Error bounds on the occupation of 11a′ in HOAu

HOAu lies in the yz plane, with z pointing from O to Au and H on the +y side. It has O–H = 0.97 Å, O–Au = 1.97 Å and ∠HOAu = 104°. Ĥ is the Coulomb Hamiltonian of 6 electrons (22 more are frozen) in 9 orbitals: 9a′² 4a″² 10a′² of Hartree–Fock (RHF) in def2-TZVP (whose core potential replaces a further 60 electrons, not counted in the labels), and the span of their 6 most occupied MP2 natural virtuals. Its rounded integrals define a finite-basis problem, not the continuum one. Energies are in mEh, with totals counted from E(RHF) = −210.222 Eh. The Fock levels are 9a′ −465, 4a″ −409, 10a′ −378, 11a′ 308, 12a′ 641, 5a″ 688, 13a′ 1230, 6a″ 1297 and 14a′ 1303. Percentages are uncertified weights of vectors in excitations i → a of the RHF determinant (only the largest are listed).

ψ is the lowest of 1292 ¹A′ states (in Cs), and A is the occupation of 11a′, the number of electrons in that orbital. Operators are projected on these states. Enclose ⟨A⟩ in ψ from the means E, a and standard deviations σ, Δ of Ĥ, A in trial states φ: the normalized Møller–Plesset wavefunctions through a given order. A sharp floor under the second level may be used. Bounds are rounded outwards. Widths are taken from the printed bounds; other table entries, intermediate steps and diagnostics use unrounded values.

As an exception, ratios quoted in the text come from the printed numbers. Bounds on sin θ are rounded up, and the worst-case cos θ down.

The one-electron matrix of A has the rounded eigenvalues 0 (×8), 1. Filling the unrounded ones from either end with 3 pairs gives A₋ = 0 ≤ A ≤ A₊ = 2. The determinant is an eigenstate of A, with Δ = 0, and its σ² = 291² is 10% 4a″ 10a′ → 11a′ 5a″, 7.1% 4a″ 10a′ → 11a′ 6a″ and 6.4% 9a′ 10a′ → 13a′ 14a′. The second ¹A′ level (85% 10a′ → 11a′), rounded down, is β = 376. A verified Cholesky factorization of Ĥ − β plus a rank-one term proves that only ψ lies below it (this step needs the whole matrix, and is not timed below).

Write ψ = φ cos θ + χ sin θ, with χ ⊥ φ. Any admixture of levels above β adds to the spread of φ's energy, so (Temple, Eckart) tan θ ≤ σ/(β − E), which for order 1 is 63.52/(376 + 39.7): at worst, sin θ = 0.1511 and cos θ = 0.9885. If B ⪰ 0 has mean b in φ, Cauchy–Schwarz gives ⟨B⟩ ≥ ⟨ψ|B|φ⟩²/b ≥ (b cos θ − Δ sin θ)²/b for a positive bracket (Weinhold). Here a = 0.012 and Δ = 0.1325. For B = A the bracket is 0.012×0.9885 − 0.1325×0.1511 = −0.008, which adds nothing to A₋. For B = 2 − A the bracket is 1.988×0.9885 − 0.1325×0.1511 = 1.945, so ⟨A⟩ ≤ 2 − 1.945²/1.988 ≈ 0.1.

The same steps for each trial state, with the milliseconds taken to find it, give:
φ | dimension | ms | E | σ | a | Δ | sin θ ≤ | lower | upper
RHF | 1 | <0.1 | 0.0 | 291 | 0.000 | 0 | 0.612 | A₋ | 0.75
order 1 | 102 | 1 | −39.7 | 63.5 | 0.012 | 0.133 | 0.152 | A₋ | 0.097
order 2 | 879 | 2 | −41.5 | 18.0 | 0.017 | 0.164 | 0.0432 | 0.005 | 0.035
order 3 | 1292 | 2 | −41.7 | 6.23 | 0.019 | 0.175 | 0.0150 | 0.014 | 0.025
order 4 | 1292 | 3 | −41.7 | 2.39 | 0.0200 | 0.180 | 0.00573 | 0.0180 | 0.0222
order 6 | 1292 | 5 | −41.7 | 0.404 | 0.02054 | 0.183 | 0.000967 | 0.02018 | 0.02090
order 8 | 1292 | 6 | −41.7 | 0.0714 | 0.02062 | 0.183 | 0.000172 | 0.02056 | 0.02069

The width at order 8 is 0.63% of 0.0206, the distance from RHF's 0 to the uncertified true 0.0206.

Diagonalization (uncertified) gives E₀ = −41.70 and ⟨A⟩ = 0.020643, and locates the slack. For some of the trial states, the table compares the bound on sin θ that an exact E₀ would allow with the true value, and then shows what the error χ is made of and how much it changes ⟨A⟩:
φ | E − E₀ | Eckart's √((E − E₀)/(β − E₀)) | true sin θ | χ | cosine of χ and (A − a)φ | linear term, sin 2θ ⟨χ, Aφ⟩ | ⟨A⟩ − a
order 1 | 2.0 | 0.069 | 0.038 | 72% doubles | 0.70 | 0.0070 | 0.0089
order 2 | 0.20 | 0.022 | 0.013 | 74% doubles | 0.75 | 0.0033 | 0.0036
order 3 | 0.028 | 0.0083 | 0.0054 | 78% doubles | 0.74 | 0.0014 | 0.0014
order 4 | 0.0046 | 0.0034 | 0.0022 | 80% doubles | 0.73 | 0.00059 | 0.00060
order 6 | 0.00015 | 0.00059 | 0.00041 | 82% doubles | 0.69 | 0.00010 | 0.00010

At order 2, the bound on sin θ is 3.3 times the truth: it allows for an error only 418 above E₀, while the root-mean-square excitation is 1350.

With order 8's sin θ ≤ 0.000172, other observables are bounded too:
observable | range | RHF | a | Δ | lower | upper
quadrupole moment Θ_xx, ½Σq(3x² − r²) over all charges q, about the centre of nuclear charge (in ea₀²) | [−18.8, 13.8] | −0.1012 | −0.1232 | 3.64 | −0.1245 | −0.1219
dipole moment μ_y, Σqy over all charges q, about the centre of nuclear charge (in D) | [−10.6, 12.6] | 1.2901 | 1.2757 | 4.29 | 1.2741 | 1.2772

Varying ∠HOAu, with new orbitals, order 8 gives:
∠HOAu | β − E | σ | sin θ ≤ | range | a | Δ | lower | upper
90° | 414 | 0.0727 | 0.000176 | [0, 2] | 0.02116 | 0.186 | 0.02109 | 0.02123
104° | 418 | 0.0714 | 0.000172 | [0, 2] | 0.02062 | 0.183 | 0.02056 | 0.02069
120° | 412 | 0.0778 | 0.000189 | [0, 2] | 0.01998 | 0.179 | 0.01991 | 0.02006
140° | 394 | 0.0985 | 0.000251 | [0, 2] | 0.01693 | 0.164 | 0.01685 | 0.01702
160° | 404 | 0.0672 | 0.000167 | [0, 2] | 0.011523 | 0.133 | 0.011478 | 0.011568

So ⟨A⟩ falls at each step from 90° to 160°.